Magnetization curves of an Ising model on the star lattice, with J₁, J₂, J₃, J₄ and J₅

The infinite star lattice has sites (0,−5), (−5,0), (5,0), (3,1), (1,3), (0,5), repeated with periods (4,4) and (−4,8), with metric R² = x² + xy + y². Each site has a spin σ = ±1, and H = Σ J σᵢσⱼ, counting each pair once, with couplings labelled by symmetry class.

class | R² | example | pairs per site
1 | 3 | (5,0) to (3,1) | 1
2 | 4 | (3,1) to (1,3) | 1/2
3 | 13 | (5,0) to (1,3) | 2
4 | 25 | (5,0) to (0,5) | 1
5 | 27 | (7,0) to (1,3) | 1

Bound the least energy per site E₀ at each magnetization M from 0 to 1, for (J₁, J₂, J₃, J₄, J₅) = (6, 1, −1, 1, 1), (8, −4, 3, −1, 2), (12, 4, 1, 1, 1), (6, 4, 2, 1, 1) and (6, 2, 2, 1, 1).

With spatial averages M = ⟨σ⟩ and C = ⟨σᵢσⱼ⟩, the energy per site is E = J₁C₁ + (1/2)J₂C₂ + 2J₃C₃ + J₄C₄ + J₅C₅. An inequality that holds in every state of a small cluster can be averaged over all the cluster's symmetry images. That makes it a linear constraint on these moments in any configuration, periodic or not. Below, a, b, c, … are the values on a cluster's sites, in order, and brackets give the classes of their pairs. Coexisting domains of two structures attain the chord between their points (M, E). Kanamori's method proves a chord to be E₀ by writing E minus the chord as a sum of nonnegative terms.

For (6, 1, −1, 1, 1), E = 6C₁ + (1/2)C₂ − 2C₃ + C₄ + C₅. A search of periodic cells suggests these structures, with moments (M, C₁, C₂, C₃, C₄, C₅):
I: σ = −1 only at (3,−4), (−1,−3), (4,−1), (5,0), (−4,1), (1,3), (−3,4), (7,5), (0,7), with periods (12,0), (0,12) (18-site cell); (0, −1/3, −1, 1/3, −1, −1/3); E = −9/2
II: σ = −1 only where 3x + y ≡ 1, 7 mod 8 (12-site cell); (1/3, −1/3, −1/3, 1/3, −1/3, −1/3); E = −7/2
III: σ = +1 everywhere; (1, 1, 1, 1, 1, 1); E = 13/2

On the pair a (5,0), b (0,5) [in class 4], L₁ = ⟨(1−a)(1−b)⟩ = 1 − 2M + C₄ ≥ 0.
On (3,1), (1,3) [in class 2], L₂ = ⟨(1−a)(1−b)⟩ = 1 − 2M + C₂ ≥ 0.
On the equilateral triangle a (4,−3), b (7,0), c (1,3) [all pairs in class 5], ⟨(a+b+c)²⟩ = 3 + 6C₅ ≥ 1, as the sum is odd, so L₃ = 1 + 3C₅ ≥ 0.
On (4,−1), (5,0), (1,3) [ab in class 1; ac, bc in 3], (a+b−c)² ≥ 1 gives L₄ = 1 + C₁ − 2C₃ ≥ 0.
On (4,−1), (5,0), (3,1) [all pairs in class 1], (a+b+c)² ≥ 1 gives L₅ = 1 + 3C₁ ≥ 0.
Chord I–II is exact, as E − (3M − 9/2) = L₁ + (1/2)L₂ + (1/3)L₃ + L₄ + (5/3)L₅ ≥ 0.
On (7,0), (1,3) [in class 5], L₆ = ⟨(1−a)(1−b)⟩ = 1 − 2M + C₅ ≥ 0.
On (5,0), (3,1) [in class 1], L₇ = ⟨(1−a)(1−b)⟩ = 1 − 2M + C₁ ≥ 0.
Chord II–III is exact, as E − (15M − 17/2) = L₁ + (1/2)L₂ + L₄ + L₆ + 5L₇ ≥ 0.

So in a field, with energy E − hM, M = 0 for 0 < h < 3, M = 1/3 for 3 < h < 15 and M = 1 for h > 15. A linear program at fixed M also bounds E₀, starting from the range that the one-site moment leaves each term alone (Fréchet's inequalities). The table gives its bound at the M of I and II as larger clusters are admitted, and the worst gap there, relative to the 9/2 by which I beats a random arrangement with the same M, which has E = 0.

M | 0 | 1/3 | gap
each term alone (Fréchet) | −21/2 | −29/6 | 133%
plus L on ≤ 3 sites | −9/2 | −7/2 | 0

For (8, −4, 3, −1, 2), E = 8C₁ − 2C₂ + 6C₃ − C₄ + 2C₅. The candidates are:
IV: σ = +1 only where x ≡ 0, 5, 7 mod 12 (18-site cell); (−1/3, −1/3, 1, −1/3, 1, −1/3); E = −25/3
V: σ = −1 only where x ≡ 0, 5, 7 mod 12 (18-site cell); (1/3, −1/3, 1, −1/3, 1, −1/3); E = −25/3
III: M = 1, E = 13

On the sites of L₄, (a+b+c)² ≥ 1 gives L₈ = 1 + C₁ + 2C₃ ≥ 0.
Chord IV–V is exact, as E + 25/3 = (2/3)L₃ + (5/3)L₅ + 3L₈ + 2(1 − C₂) + (1 − C₄) ≥ 0.
On (5,0), (1,3) [in class 3], L₉ = ⟨(1−a)(1−b)⟩ = 1 − 2M + C₃ ≥ 0.
Chord V–III is exact, as E − (32M − 19) = 2L₆ + 8L₇ + 6L₉ + 2(1 − C₂) + (1 − C₄) ≥ 0.
So M = 1/3 for 0 < h < 32 and M = 1 for h > 32.

For (12, 4, 1, 1, 1), E = 12C₁ + 2C₂ + 2C₃ + C₄ + C₅. The candidates are:
I: M = 0, E = −20/3
II: M = 1/3, E = −14/3
VI: σ = −1 only where 2x + y ≡ 4 mod 6 (6-site cell); (2/3, 1/3, 1/3, 1/3, 1/3, 1/3); E = 6
III: M = 1, E = 18

On a (5,0), b (3,1), c (1,3), d (0,5) [ab, cd in 1; bc in 2; ac, bd in 3; ad in 4], ⟨(a+b+c+d−1)²⟩ = 5 − 8M + 4C₁ + 2C₂ + 4C₃ + 2C₄ ≥ 1, so L₁₀ = 2 − 4M + 2C₁ + C₂ + 2C₃ + C₄ ≥ 0.
Chord I–II is exact, as E − (6M − 20/3) = L₂ + (1/3)L₃ + (10/3)L₅ + L₁₀ ≥ 0.
On a (4,−3), b (4,−1), c (5,0), d (7,0), e (3,1), f (1,3) [bc, be, ce in 1; ab, cd, ef in 2; ac, ae, bd, bf, cf, de in 3; ad, af, df in 5], ⟨(a+b+c+d+e+f−3)²⟩ = 15 − 36M + 6C₁ + 6C₂ + 12C₃ + 6C₅ ≥ 1, so L₁₁ = 7 − 18M + 3C₁ + 3C₂ + 6C₃ + 3C₅ ≥ 0.
Chord II–VI is exact, as E − (32M − 46/3) = L₁ + L₂ + 11L₇ + (1/3)L₁₁ ≥ 0.
Chord VI–III is exact, as E − (36M − 18) = L₁ + 2L₂ + L₆ + 12L₇ + 2L₉ ≥ 0.
So M = 0 for 0 < h < 6, M = 1/3 for 6 < h < 32, M = 2/3 for 32 < h < 36 and M = 1 for h > 36. At M = 0 the linear program's bound, with Fréchet's inequalities always kept, drops from −20/3 to −22/3 without L₃, −40/3 without L₅ and −8 without L₁₀. No other single L matters there.

For (6, 4, 2, 1, 1), E = 6C₁ + 2C₂ + 4C₃ + C₄ + C₅. The candidates are:
I: M = 0, E = −4
VII: σ = −1 only where x + y ≡ 0 mod 2 (6-site cell); (1/3, −1/3, 1, −1/3, −1/3, −1/3); E = −2
VIII: σ = −1 only where 8x + y ≡ 1, 11 mod 18 (18-site cell); (5/9, 1/9, 1/9, 1/9, 1/9, 5/9); E = 2
VI: M = 2/3, E = 14/3
III: M = 1, E = 14

On the sites of L₁₁, ⟨(a+b+c+d+e+f−1)²⟩ = 7 − 12M + 6C₁ + 6C₂ + 12C₃ + 6C₅ ≥ 1, so L₁₂ = 1 − 2M + C₁ + C₂ + 2C₃ + C₅ ≥ 0.
Chord I–VII is exact, as E − (6M − 4) = L₅ + L₁₀ + L₁₂ ≥ 0.
On a (4,−1), b (5,0), c (7,0), d (3,1), e (1,3) [ab, ad, bd in 1; bc, de in 2; ac, ae, be, cd in 3; ce in 5], ⟨(a+b+c+d+e−2)²⟩ = 9 − 20M + 6C₁ + 4C₂ + 8C₃ + 2C₅ ≥ 1, so L₁₃ = 4 − 10M + 3C₁ + 2C₂ + 4C₃ + C₅ ≥ 0.
Chord VII–VIII is exact, as E − (18M − 8) = L₁ + 3L₇ + L₁₃ ≥ 0.
Chord VIII–VI is exact, as E − (24M − 34/3) = L₁ + L₂ + 5L₇ + 2L₉ + (1/3)L₁₁ ≥ 0.
Chord VI–III is exact, as E − (28M − 14) = L₁ + 2L₂ + L₆ + 6L₇ + 4L₉ ≥ 0.
So M = 0 for 0 < h < 6, M = 1/3 for 6 < h < 18, M = 5/9 for 18 < h < 24, M = 2/3 for 24 < h < 28 and M = 1 for h > 28. At M = 0 the linear program's bound drops from −4 to −6 without L₅, −16/3 without L₁₀ and −5 without L₁₂. No other single L matters there.

For (6, 2, 2, 1, 1), E = 6C₁ + C₂ + 4C₃ + C₄ + C₅. The candidates are:
IX: σ = −1 only where 4x − y ≡ 1, 7, 11 mod 12 (6-site cell); (0, −1/3, 1/3, −1/3, −1/3, −1/3); E = −11/3
VII: M = 1/3, E = −3
VI: M = 2/3, E = 13/3
III: M = 1, E = 13

On (5,0), (3,1), (0,5) [ab in 1; bc in 3; ac in 4], (a+b+c)² ≥ 1 gives L₁₄ = 1 + C₁ + C₃ + C₄ ≥ 0.
Chord IX–VII is exact, as E − (2M − 11/3) = (7/6)L₅ + (1/2)L₈ + L₁₂ + L₁₄ ≥ 0.
Chord VII–VI is exact, as E − (22M − 31/3) = L₁ + 5L₇ + 2L₉ + (1/3)L₁₁ ≥ 0.
Chord VI–III is exact, as E − (26M − 13) = L₁ + L₂ + L₆ + 6L₇ + 4L₉ ≥ 0.
So M = 0 for 0 < h < 2, M = 1/3 for 2 < h < 22, M = 2/3 for 22 < h < 26 and M = 1 for h > 26.

The searches whose results were kept took 0.03 s, with candidate clusters and inequalities already listed.